The two lowest S° levels of three bosons on a centre of charge 4, by Lehmann's method

Three identical spinless bosons of unit mass and charge −1 move around a fixed charge Z = 4. In the continuum and in atomic units, H = Σᵢ(pᵢ²/2 − 4/rᵢ) + Σᵢ<ⱼ 1/rᵢⱼ. The sector S° has L = 0 and odd parity, with multiplets at E₁ ≤ E₂ ≤ …. Enclose E₁ and E₂.

Bounds and ranges are rounded outwards (lower ends down, upper ends up), with c and η rounded up. Gaps and the last table's ranges come from the printed numbers.

For a large nuclear charge Z, first-order perturbation theory gives:
order as Z → ∞ | configuration | energy | at Z = 4
1 | 94.5% 2p3p4p and 5.5% 2p3d4d | −(61/288)Z² + 0.1716Z | −2.70
2 | 94.5% 2p3d4d and 5.5% 2p3p4p | −(61/288)Z² + 0.1996Z | −2.59
3 | 96.5% 2p3p5p and 3.5% 2p3d5d | −(361/1800)Z² + 0.1447Z | −2.63
At Z = 4 these estimates are out of order, so the labels needn't carry over. In a separate CI at Z = 4, the l occupations of E₂ and E₃ don't match the leading configuration in that place.

Lehmann's method needs a proved count of the S° levels below some ρ. Bazley's inequality 1/r₁₂ ≥ P(P r₁₂ P)⁻¹P gives solvable Hamiltonians below H, where P projects on pairs from a set of hydrogenic and compact Slater-type orbitals. All omitted orbitals of each l are lowered to the first of them (marked ≥) and feel no repulsion, so the lowest state that uses one is infinitely degenerate, and caps every bound.
orbitals | states | cap (core + omitted orbitals) | E₁ ≥ | E₂ ≥ | E₃ ≥
no repulsion | – | – | −3.3889 | −3.3889 | −3.2089
2p–5p, 3d–5d | 16 | 2p + ≥4f, ≥4f at −3.0000 | −3.0000 | −3.0000 | −3.0000
2p–8p, 3d–7d, 4f | 115 | Pᵉ + ≥9p at −2.6899 | −2.7812 | −2.7094 | −2.6985
2p–8p, 3d–7d, 4f + 2 compact | 146 | Pᵉ + ≥9p at −2.6877 | −2.7787 | −2.7086 | −2.6964
2p–8p, 3d–7d, 4f + 9 compact | 382 | Pᵉ + ≥9p at −2.6833 | −2.7727 | −2.7000 | −2.6905
2p–8p, 3d–7d, 4f–5f + 14 compact | 655 | Pᵉ + ≥9p at −2.6830 | −2.7722 | −2.6979 | −2.6895
2p–9p, 3d–8d, 4f–5f + 25 compact | 1952 | Pᵉ + ≥10p at −2.6641 | −2.7720 | −2.6973 | −2.6891

From above, 450 Gaussians exp(−Σ aᵢⱼ rᵢ·rⱼ) times u·(v × w), with u, v and w linear in the rᵢ, projected on S°, give E₁ ≤ −2.77184810 and E₂ ≤ −2.696928. E₁ and E₂ are at least 0.074 apart; E₂ and E₃ are at least 0.0078 apart. So exactly two levels lie below ρ = −2.6891.

If (H − x)(H − ρ)/(H + c) is negative on a j-dimensional trial space, with H + c > 0, at least j levels lie between x and ρ. For normalized Ritz vectors ψᵢ with values Uᵢ, the inverse is needed only on Rᵢ = (H − Uᵢ)ψᵢ, and only from above (Goerisch). Split H into kinetic and potential energy, T + V. In this sector H ≥ −2.772, so a dilation gives 0.85T + V ≥ −2.772/0.85. Hence H + c ≥ 0.15(T + 0.4) for c = 3.322 ≥ 0.15 × 0.4 + 2.772/0.85. Heat kernels then give a matrix η ≥ ⟨Rᵢ,(T + 0.4)⁻¹Rⱼ⟩. As (ρ + c)/0.15 ≤ 4.22, level i loses about 4.22ηᵢᵢ/(ρ − Uᵢ) while that is well below the spacings. Otherwise a higher vector's loss can drag down the levels beneath it. The proved bounds solve the whole 2×2 problem, in ball arithmetic.
10 Gaussians (0.4 s): U = −2.7679, −2.6888. The last isn't below ρ, so this count gives no lower bound.
30 Gaussians (1.7 s):
  U₁ = −2.7713, ‖R₁‖² = 0.0286, η₁₁ = 4.04×10⁻⁴, proved E₁ ≥ −2.978
  U₂ = −2.69560, ‖R₂‖² = 0.0415, η₂₂ = 7.92×10⁻⁴, proved E₂ ≥ −2.7911
80 Gaussians (5.2 s):
  U₁ = −2.77180, ‖R₁‖² = 0.00458, loss ≈ 4.22 × 3.57×10⁻⁵/0.0827 = 0.0018, proved E₁ ≥ −2.77374
  U₂ = −2.69682, ‖R₂‖² = 0.00826, loss ≈ 4.22 × 9.41×10⁻⁵/0.00772 = 0.051, proved E₂ ≥ −2.7442
200 Gaussians (21 s):
  U₁ = −2.771845, ‖R₁‖² = 5.94×10⁻⁴, loss ≈ 4.22 × 2.96×10⁻⁶/0.0827 = 1.5×10⁻⁴, proved E₁ ≥ −2.771997
  U₂ = −2.69692, ‖R₂‖² = 8.49×10⁻⁴, loss ≈ 4.22 × 6.84×10⁻⁶/0.00782 = 0.0037, proved E₂ ≥ −2.70059
450 Gaussians (110 s):
  U₁ = −2.77184810, ‖R₁‖² = 8.05×10⁻⁵, loss ≈ 4.22 × 1.96×10⁻⁷/0.0827 = 1.0×10⁻⁵, proved E₁ ≥ −2.77185808
  U₂ = −2.696928, ‖R₂‖² = 1.29×10⁻⁴, loss ≈ 4.22 × 4.74×10⁻⁷/0.00783 = 2.6×10⁻⁴, proved E₂ ≥ −2.697184

Lower bounds with 450 Gaussians, and gaps relative to binding energies of about 0.188 and 0.113:
method | E₁ | E₂
comparison Hamiltonian | −2.7720 (0.081%) | −2.6973 (0.33%)
Lehmann without the weight 1/(H + c) | −2.772830 (0.52%) | −2.7135 (15%)
one vector, ρ = the next comparison level | −2.7718591 (0.0059%) | −2.697184 (0.23%)
one vector, ρ = the bound just proved for the level above | −2.7718591 (0.0059%) | −2.697184 (0.23%)
both vectors together | −2.77185808 (0.0053%) | −2.697184 (0.23%)
For E₁, moving ρ from −2.6973 to −2.6891 by including the higher vector narrows the gap by a factor of 1.1.

Only a core of unnatural parity couples with a free boson to S°. The S° continuum starts at the lowest Pᵉ level of two bosons, which a separate calculation puts in [−2.5839943, −2.5839941]. The best enclosures follow, with each binding energy also written as 2/ν². The last two columns are the trial states', and uncertified.
i | Eᵢ | Eᵢ − E₁ | binding | ν | ⟨Σrᵢ⟩ | repulsion
1 | [−2.77185808, −2.77184810] | 0 | [0.187853, 0.187864] | [3.262820, 3.262917] | 12.9 | 0.5446
2 | [−2.697184, −2.696928] | [0.07466, 0.07494] | [0.11293, 0.11319] | [4.2034, 4.2084] | 14.9 | 0.5371